Choosing moments to bound the energy of a pentagonal bipyramid in the Hubbard model

The seven sites have one orbital each, and the 15 bonds are 1–2–3–4–5–6, 1–5, 1–6, 1–7, 2–6, 2–7, 3–6, 3–7, 4–6, 4–7 and 5–7. The Hamiltonian is H = −t Σ hᵢⱼ + U Σ nᵢ↑nᵢ↓, where hᵢⱼ = Σσ (c†ᵢσ cⱼσ + h.c.) hops along a bond. Here t = 1 and U = 4, so energies are in units of t.

E₀ is the lowest energy of this finite lattice model with five electrons. Which of 11 families of constraints raise a lower bound on it most cheaply?

Bounds are rounded outwards (lower ones down, upper ones up), and in the table of candidates, shares between 1.5% and 2% are rounded down. Unless stated otherwise, gaps and percentages come from the printed numbers.

The one-electron levels are −4.317, −0.618 (twice), 0, 1.618 (twice) and 2.317, so five free electrons leave an open shell, with three in the two orbitals at −0.618, at a total of −10.49. With the interaction, the best determinant found gives E₀ ≤ −7.809, and a Lanczos vector of spin 1/2 over 735 determinants gives E₀ ≤ −8.196. Their difference, 0.387, serves as the correlation energy.

A ground state chosen with total Sᶻ = ½ makes the matrix ⟨A†B⟩ positive semidefinite for A, B in any list of operators, and has ⟨A†(Σnᵢ − 5)⟩ = ⟨A†(Sᶻ − ½)⟩ = 0, so the least ⟨H⟩ under these conditions is a lower bound. The first list has 1, cᵢσ, nᵢ, nᵢ↑nᵢ↓, cᵢ↑cᵢ↓, the spins Sᵢ and their adjoints. Operators that lead to an impossible sector are set to annihilate the state. Averaging over the 20 permutations of the sites that preserve H leaves 49 unknown moments, and the bound is −10.488, which up to rounding is no better than dropping the interaction. No state has the optimal moments found. They make site 1 empty, single and double with probabilities p₀ = 0.140, p₁ = 0.860 and p₂ = 0.000, for which Cauchy–Schwarz limits √(⟨h₁₂⟩² + ⟨h₁₅⟩² + ⟨h₁₆⟩² + ⟨h₁₇⟩²) to √(8p₁)(√p₀ + √p₂) = 0.98, yet they have √(0.891² + 0.891² + 0.603² + 0.603²) = 1.52.

At site 1 the equations of motion are
  [c₁↑, H] = −c₂↑ − c₅↑ − c₆↑ − c₇↑ + 4n₁↓c₁↑,
  [n₁↓c₁↑, H] = 4n₁↓c₁↑ − (n₁↓c₂↑ − S⁻₁c₂↓ + c†₂↓c₁↑c₁↓) − (n₁↓c₅↑ − S⁻₁c₅↓ + c†₅↓c₁↑c₁↓) − (n₁↓c₆↑ − S⁻₁c₆↓ + c†₆↓c₁↑c₁↓) − (n₁↓c₇↑ − S⁻₁c₇↓ + c†₇↓c₁↑c₁↓).
They suggest some of these 11 candidates, each taken together with adjoints, spin-rotated images and i ↔ j:
- Hubbard operators: nᵢ↓cᵢ↑ on the 7 sites
- bond hops: c†ᵢσ cⱼσ′ on the 15 bonds
- spin-dressed electrons: Sᶻᵢcⱼ↑ + S⁻ᵢcⱼ↓ on the 15 bonds
- charge-dressed electrons: nᵢcⱼ↑ on the 15 bonds
- pair-dressed holes: c†ⱼ↓cᵢ↑cᵢ↓ on the 15 bonds
- spin-3/2 operators: S⁺ᵢcⱼ↓ on the 15 bonds
- assisted hops: Σσ (nᵢ,−σ − ½)c†ᵢσ cⱼσ on the 15 bonds
- distant spin dressings: Sᶻᵢcₖ↑ + S⁻ᵢcₖ↓ on the 6 pairs i, k two bonds apart
- distant charge dressings: nᵢcₖ↑ on the 6 pairs i, k two bonds apart
- two-site density matrices: ρ ⪰ 0 on the 15 bonds
- three-site density matrices: ρ ⪰ 0 on the 30 connected triples

Each round tries every candidate left. The table gives the share of the remaining gap that it closes, and in brackets the moments that it adds. Of those that close at least 2% and a third of the round's largest share, the best per added moment is kept. A row ends when its family is kept. We stop after six rounds. Figures for sets whose bounds aren't printed use unrounded values.

candidate | round 1 | round 2 | round 3 | round 4 | round 5 | round 6
Hubbard operators | 57% (18)
bond hops | 31% (108) | 0.5% (102) | 12% (92) | 8% (84) | 4% (60) | 1% (50)
spin-dressed electrons | 0% (94) | 61% (101) | 42% (131) | 42% (155)
charge-dressed electrons | 11% (89) | 13% (93) | 16% (128) | 15% (113) | 51% (106)
pair-dressed holes | 23% (80) | 4% (94) | 1% (124) | 5% (151) | 15% (169) | 17% (187)
spin-3/2 operators | 0% (146) | 1% (154) | 1.5% (185) | 1.6% (209) | 9% (131) | 12% (141)
assisted hops | 22% (107) | 0% (95) | 8% (95) | 5% (91) | <0.1% (75) | 0.2% (64)
distant spin dressings | 0% (33) | 67% (35)
distant charge dressings | 0.5% (32) | 19% (34) | 18% (47)
two-site density matrices | 17% (10) | 7% (0) | 8% (0) | 6% (0) | 0.1% (0) | 0% (0)
three-site density matrices | 38% (402) | 39% (384) | 20% (372) | 16% (360) | 25% (275) | 22% (244)

round | added | moments | largest block | seconds for the kept set | E₀ ≥ | gap/correlation energy
1 | Hubbard operators | 67 | 11 | 0.07 | −9.189 | 257%
2 | distant spin dressings | 102 | 14 | 0.1 | −8.522 | 84%
3 | distant charge dressings | 149 | 20 | 0.2 | −8.464 | 69%
4 | spin-dressed electrons | 304 | 31 | 0.8 | −8.352 | 40%
5 | charge-dressed electrons | 410 | 38 | 1.5 | −8.273 | 20%
6 | pair-dressed holes | 597 | 49 | 2.9 | −8.260 | 17%

The distant spin dressings work together with the Hubbard operators: they raise the bound by under 0.001 in round 1, but by 0.667 in round 2. Once the distant spin dressings are in, the gain from spin-dressed electrons falls from 0.605 to 0.138. Leaving one family out of the final set multiplies its gap by 7.6 (Hubbard operators), 3.3 (distant spin dressings), 1.99 (distant charge dressings), 3.2 (spin-dressed electrons), 2.1 (charge-dressed electrons) and 1.20 (pair-dressed holes).

Here are some uncertified moments of the optima found, beside the symmetry-averaged trial state's. Spin correlations are left out where the energy needn't fix them yet.

moment | round 1 | round 2 | round 6 | trial state
⟨n₁⟩ | 0.702 | 0.741 | 0.694 | 0.666
⟨n₆⟩ | 0.744 | 0.647 | 0.764 | 0.834
⟨n₁↑n₁↓⟩ | 0.022 | 0.042 | 0.038 | 0.036
⟨n₆↑n₆↓⟩ | 0.024 | 0.037 | 0.050 | 0.058
⟨h₁₂⟩ | 0.768 | 0.767 | 0.750 | 0.755
⟨h₁₆⟩ | 0.599 | 0.582 | 0.566 | 0.560
⟨S₁·S₂⟩ | – | – | −0.052 | −0.020
⟨S₁·S₆⟩ | – | – | −0.137 | −0.163

With the multipliers checked in interval arithmetic, the families kept give −8.260 ≤ E₀ ≤ −8.196. For other values of U, here is the bracket with the first list and Hubbard operators, and the share of it that one more family closes.

U | −8 | −2 | 1 | 2 | 8 | 16
E₀ ≤ | −21.696 | −12.644 | −9.627 | −8.918 | −7.313 | −6.472
E₀ ≥ | −23.509 | −13.189 | −9.837 | −9.552 | −8.676 | −8.109
bond hops | 0% | 0% | 0% | 0.3% | 0.3% | 0.1%
spin-dressed electrons | 9% | 15% | 44% | 48% | 61% | 58%
charge-dressed electrons | 24% | 27% | 6% | 8% | 13% | 13%
pair-dressed holes | 12% | 18% | 6% | 5% | 4% | 4%
spin-3/2 operators | 0.5% | 0.3% | 1% | 1% | 1% | 1%
assisted hops | 0% | 0% | 0% | 0% | 0% | <0.1%
distant spin dressings | 23% | 39% | 55% | 53% | 71% | 65%
distant charge dressings | 30% | 37% | 17% | 18% | 19% | 17%
two-site density matrices | 1% | 0% | 1% | 3% | 8% | 8%
three-site density matrices | 50% | 48% | 20% | 24% | 47% | 48%